The order of the low levels of BH₂⁵⁺ (equilateral triangle, R = 2 bohr)

Two electrons move in the continuum around fixed nuclei: B, H(1) and H(2) form an equilateral triangle of side R, where R = 2. In atomic units Ĥ = h₁ + h₂ + 1/r₁₂, with h = −∇²/2 − 5/r_B − 1/r_H(1) − 1/r_H(2). Energies omit the nuclear repulsion, 1/2 + 2·5/2 = 5.5. The point group is C2v, with B at (0, 0, 0.49), H(1) at (0, 1.00, −1.24) and H(2) at (0, −1.00, −1.24). Levels are numbered 1¹A₁, 2¹A₁, … in each sector. How much of their order can be proved?

Bounds are rounded outwards (lower ones down, upper ones up). Gaps come from the printed numbers.

The states of h below −1.85 are counted by the eigenvalues above 1 of its Birman–Schwinger kernel. Expanding that in 1518 Sturmians, with a bound on the rest, shows that eigenvalue number 15 is at most 0.96, so there are only 14: 7×a₁ + 3×b₂ + 3×b₁ + a₂. Gaussian orbitals |i⟩ approximate those, and 7×a₁ + 4×b₂ + 3×b₁ + a₂ more allow for correlation. Bounds on their residuals prove h ≥ Σ eᵢ|i⟩⟨i| − 1.85(1 − P), where P projects on all 29. These are the main ones used below, with their radius about the centre of charge, their mean inverse distance from each kind of centre (which shows where they sit) and their e:

orbital | √⟨r²⟩ | ⟨1/r_B⟩ | ⟨1/r_H(1)⟩ | e
1a₁ | 0.602 | 5.00 | 0.50 | −13.502
2a₁ | 1.06 | 1.15 | 0.73 | −4.486
1b₂ | 1.17 | 1.23 | 0.54 | −4.145
1b₁ | 1.15 | 1.26 | 0.49 | −4.082
3a₁ | 1.5 | 1.28 | 0.40 | −3.910
4a₁ | 1.8 | 0.75 | 0.88 | −2.946
2b₂ | 1.8 | 0.63 | 0.91 | −2.847

Without repulsion a configuration has its bare energy, the sum of its e. A state with an electron outside P is only known to lie above −13.502 − 1.85 = −15.352, a ceiling on every bound from these orbitals. Bazley's projection restores part of the repulsion: by Cauchy–Schwarz, 1/r₁₂ is at least the operator that is (Q r₁₂ Q)⁻¹ on a set Q of configurations and 0 elsewhere, so that replacement lowers every level. Here Q holds all 841 products, and the true Ĥ in the same space gives upper bounds (14 s). Each gap is relative to the level's distance below the one-electron ion at −13.501.

level | leading configuration (uncertified) | its bare energy | lower | upper | gap
1¹A₁ | (1a₁)² 98% | −13.502 − 13.502 = −27.004 | −24.230 | −24.024 | 2.0%
1³A₁ | 1a₁ 2a₁ 95% | −13.502 − 4.486 = −17.988 | −17.094 | −17.085 | 0.25%
2¹A₁ | 1a₁ 2a₁ 92% | −13.502 − 4.486 = −17.988 | −17.011 | −16.987 | 0.69%
1³B₂ | 1a₁ 1b₂ 94% | −13.502 − 4.145 = −17.647 | −16.630 | −16.618 | 0.38%
1¹B₂ | 1a₁ 1b₂ 90% | −13.502 − 4.145 = −17.647 | −16.558 | −16.534 | 0.79%
1³B₁ | 1a₁ 1b₁ 96% | −13.502 − 4.082 = −17.584 | −16.527 | −16.514 | 0.43%
1¹B₁ | 1a₁ 1b₁ 93% | −13.502 − 4.082 = −17.584 | −16.440 | −16.412 | 0.96%
2³A₁ | 1a₁ 3a₁ 95% | −13.502 − 3.910 = −17.412 | −16.427 | −16.416 | 0.38%
3¹A₁ | 1a₁ 3a₁ 93% | −13.502 − 3.910 = −17.412 | −16.312 | −16.278 | 1.2%
3³A₁ | 1a₁ 4a₁ 94% | −13.502 − 2.946 = −16.448 | −15.796 | −15.763 | 1.5%
2³B₂ | 1a₁ 2b₂ 95% | −13.502 − 2.847 = −16.349 | −15.753 | −15.718 | 1.6%
4¹A₁ | 1a₁ 4a₁ 90% | −13.502 − 2.946 = −16.448 | −15.736 | −15.680 | 2.6%
2¹B₂ | 1a₁ 2b₂ 91% | −13.502 − 2.847 = −16.349 | −15.726 | −15.681 | 2.1%

The same calculation puts every other level at −15.352 or above, so exactly 7·1 + 6·3 = 25 states lie lower, counting each level's spin and spatial degeneracy. The proved order is 1¹A₁ < 1³A₁ < 2¹A₁ < 1³B₂ < 1¹B₂ < 1³B₁ < {1¹B₁, 2³A₁} < 3¹A₁ < 3³A₁ < {2³B₂, 4¹A₁, 2¹B₂}, with overlapping enclosures in braces.

Separate Temple–Lehmann bounds with correlated Gaussians narrow 1¹A₁ to [−24.03289254, −24.03288528], 1³A₁ to [−17.087115, −17.086669], 2¹A₁ to [−16.98938, −16.98895], 1³B₂ to [−16.62144, −16.62040] and 3¹A₁ to [−16.28313, −16.28227].

Where one configuration makes up at least half of both a triplet and a singlet of the same symmetry, the best of these enclosures test Hund's rule. The means are those of the pure configuration in each spin:

configuration | levels | ⟨r₁₂⟩ | ⟨1/r₁₂⟩ | singlet − triplet | lower level
1a₁ 2a₁ | 1³A₁, 2¹A₁ | 1.24, 1.21 | 0.977, 1.14 | [0.097289, 0.098165] | triplet
1a₁ 1b₂ | 1³B₂, 1¹B₂ | 1.10, 1.04 | 1.11, 1.27 | [0.06240, 0.08744] | triplet
1a₁ 1b₁ | 1³B₁, 1¹B₁ | 1.06, 1.01 | 1.14, 1.31 | [0.074, 0.115] | triplet
1a₁ 3a₁ | 2³A₁, 3¹A₁ | 1.15, 1.11 | 1.04, 1.25 | [0.13287, 0.14473] | triplet
1a₁ 4a₁ | 3³A₁, 4¹A₁ | 1.96, 1.94 | 0.665, 0.744 | [0.027, 0.116] | triplet
1a₁ 2b₂ | 2³B₂, 2¹B₂ | 1.97, 1.96 | 0.611, 0.641 | [−0.008, 0.072] | undecided